The saturation field of the extended Hubbard model on the frustrated diamond chain

Spin-½ electrons move on an infinite one-dimensional lattice with sites A, B and C in each cell. Each cell's bonds, with the far end's cell offset in brackets, are of two types:
  α (sides): A–B, A–C, B–A(1), C–A(1)
  β (short diagonals): B–C
Coordination numbers are 4 for A, and 3 for B and C.

  H = Σ_bonds [−t T_ij + V q_i q_j] + Σ_sites (U/2) q_i²,

with T_ij = Σ_σ (c†_iσ c_jσ + h.c.) and q_i = n_i − 1. Here t = 1, V = 3 and U = 2. There is n = 1 electron per site. A field adds −ω times the total Sᶻ. What is the least ω = ω_c at which the state with all spins up is a ground state?

Bounds are rounded outwards (lower ones down, upper ones up), and Lanczos's values of Δ up; a tiny safety margin can shift even round values. Percentages come from the printed bounds.

A lower bound on ω_c. The polarized state cannot hop, and is an eigenstate of H with energy 0 per site. If one flipped spin changes H by Δ, a dilute gas of them wins for ω < −Δ. Apply 2 S⁻_A − S⁻_B − S⁻_C, summed over the cells R with phase exp(ikR) at k = 0. Lanczos's recursion from this state has the diagonal elements 0, −1, 11/13, 5914/1937, ≈2.1898 and squared couplings 12, 13, 1192/169, ≈6.3053. Numbers marked ≈ are rounded from exact fractions, which the later steps use. Two vectors give Δ = −0.5 − √(0.25 + 12) ≤ −4.0000, and further ones −5.3449, −5.5194 and −5.5392.
A larger basis has every configuration, up to translation, that H reaches in a few steps from a flip within one site. With 113 of them, the lowest Δ is about −5.546 at k = 0, −5.504 at π/6, −5.380 at π/3, −5.178 at π/2, −4.905 at 2π/3, −4.573 at 5π/6 and −4.518 at π. At k = 0 the proved bounds are:
steps | configurations | ω_c is at least
1 | 13 | 4.8084
2 | 23 | 5.4218
3 | 31 | 5.5215
4 | 41 | 5.5407
6 | 59 | 5.5454
9 | 85 | 5.5456
Going on to 113 configurations adds nothing at this precision.
The flip can also fall apart. A hole at k = 0 changes H by at most −1.3722, and a distant down electron at k = 0 by at most −2.3722, so ω_c ≥ 3.7444, which is no better.

An upper bound. Spread the terms of one cell of H − ωSᶻ − μ Σ q_i over equivalent places in a cluster operator h, or in several (I, II, …). The whole is then a positive sum of symmetric copies of these, so if all spins up is lowest in each, it is an exact ground state. The table has the least ω for which this was proved, with each type of term's total shared equally and with the shares optimized. In equal sharing, each of several clusters counts once for every symmetric copy that it has per cell. The equivalent sites are B ~ C. Sites are named by position, so B1 is site B of cell 1.
row | sites | bonds | equal weights | optimized | excess over 5.5456 | seconds
(a) | B0 C0; A0 B0 | 1β; 1α | 12.216 | 11.832 | 113% | <0.1
(b) | A0 B0 C0 | 2α 1β | 8.249 | 8.249 | 49% | <0.1
(c) | A0 B0 C0 A1 | 4α 1β | 6.638 | 6.638 | 20% | <0.1
(d) | B0 C0 A1 B1 C1 | 4α 2β | 6.645 | 6.645 | 20% | 0.1
(e) | A0 B0 C0 A1 B1 | 5α 1β | 7.266 | 6.384 | 15% | 0.3
(f) | A0 B0 C0 A1 B1 C1 | 6α 2β | 7.052 | 6.253 | 13% | 0.8
(g) | A0 B0 C0 A1 B1 C1 A2 | 8α 2β | 6.501 | 6.148 | 11% | 2

Row (a), with sites numbered from 1 as listed, has bonds β 12 in I and α 12 in II. At ω = 11.84 and μ = 0, take
  h on I = −T_12 + 0.071(q_1² + q_2²)/2 + 3 q_1 q_2 − 7.892(Sᶻ_1 + Sᶻ_2)/2.
  h on II = −4 T_12 + q_1² + 1.929 q_2² + 12 q_1 q_2 − 11.84 Sᶻ_1 − 15.788 Sᶻ_2.
All spins up has −3.946 and −13.814. With Sᶻ lower by ½, 1, 3/2, … the lowest levels exceed that by about 1.01, 0.003, 4.95, 7.89 on I; 4.12, 0.01, 18.15, 27.63 on II. So ω_c ≤ 11.84. The table's 11.832 has a separate certificate, not shown, with less rounded coefficients.

Row (b) has bonds α 12 13, β 23. At ω = 8.25 and μ = 0, take
  h = −4(T_12 + T_13)/2 − T_23 + q_1² + 2(q_2² + q_3²)/2 + 12(q_1 q_2 + q_1 q_3)/2 + 3 q_2 q_3 − 8.25 Sᶻ_1 − 16.5(Sᶻ_2 + Sᶻ_3)/2.
All spins up has −12.375. The levels exceed that by about 1.75, 0.001, 3.82, 8.25, 18.25, 24.75. So ω_c ≤ 8.25. The table's 8.249 has a separate certificate.

Row (e) has bonds α 12 13 24 34 45, β 23. At ω = 6.39 and μ = −0.282, take
  h = −1.627(T_12 + T_13)/2 − 1.582(T_24 + T_34)/2 − 0.791 T_45 − T_23 + 0.111 q_1² + 0.889 q_4² + 2.648(q_2² + q_3²)/2 − 0.648 q_5² + 4.383(q_1 q_2 + q_1 q_3)/2 + 7.242(q_2 q_4 + q_3 q_4)/2 + 0.375 q_4 q_5 + 3 q_2 q_3 + 0.075 q_1 + 0.207 q_4 + 0.959(q_2 + q_3)/2 − 0.395 q_5 − 2.672 Sᶻ_1 − 3.718 Sᶻ_4 − 10.109(Sᶻ_2 + Sᶻ_3)/2 − 2.671 Sᶻ_5.
All spins up has −9.585. The levels exceed that by about 0.03, 0.004, 0.006, 0.008, 1.66, 3.62, 7.53, 10.53, 16.01, 19.17. So ω_c ≤ 6.39. The table's 6.384 has a separate certificate.

Row (f) has bonds α 12 13 24 34 45 46, β 23 56. At ω = 6.26 and μ = −0.746, take
  h = −1.309(T_12 + T_13)/2 − 1.393(T_24 + T_34)/2 − 1.298(T_45 + T_46)/2 − 0.61 T_23 − 0.39 T_56 − 0.586 q_1² + 1.586 q_4² + 2.071(q_2² + q_3²)/2 − 0.071(q_5² + q_6²)/2 + 0.839(q_1 q_2 + q_1 q_3)/2 + 8.133(q_2 q_4 + q_3 q_4)/2 + 3.028(q_4 q_5 + q_4 q_6)/2 + 2.71 q_2 q_3 + 0.29 q_5 q_6 + 0.222 q_1 + 0.524 q_4 + 0.691(q_2 + q_3)/2 + 0.801(q_5 + q_6)/2 − 2.207 Sᶻ_1 − 4.053 Sᶻ_4 − 8.264(Sᶻ_2 + Sᶻ_3)/2 − 4.256(Sᶻ_5 + Sᶻ_6)/2.
All spins up has −9.39. The levels exceed that by about 0.003, 0.003, 0.008, 0.007, 0.25, 0.98, 3.29, 5.96, 8.72, 11.12, 16.09, 18.78. So ω_c ≤ 6.26. The table's 6.253 has a separate certificate.

Row (g) is best, and equal weights reach only 6.501. Result: 5.5456 ≤ ω_c ≤ 6.148. So no larger complex can lie more than 0.6024 per flip below the best of the trial states. The upper bound comes from row (g), by a separate certificate that is not shown.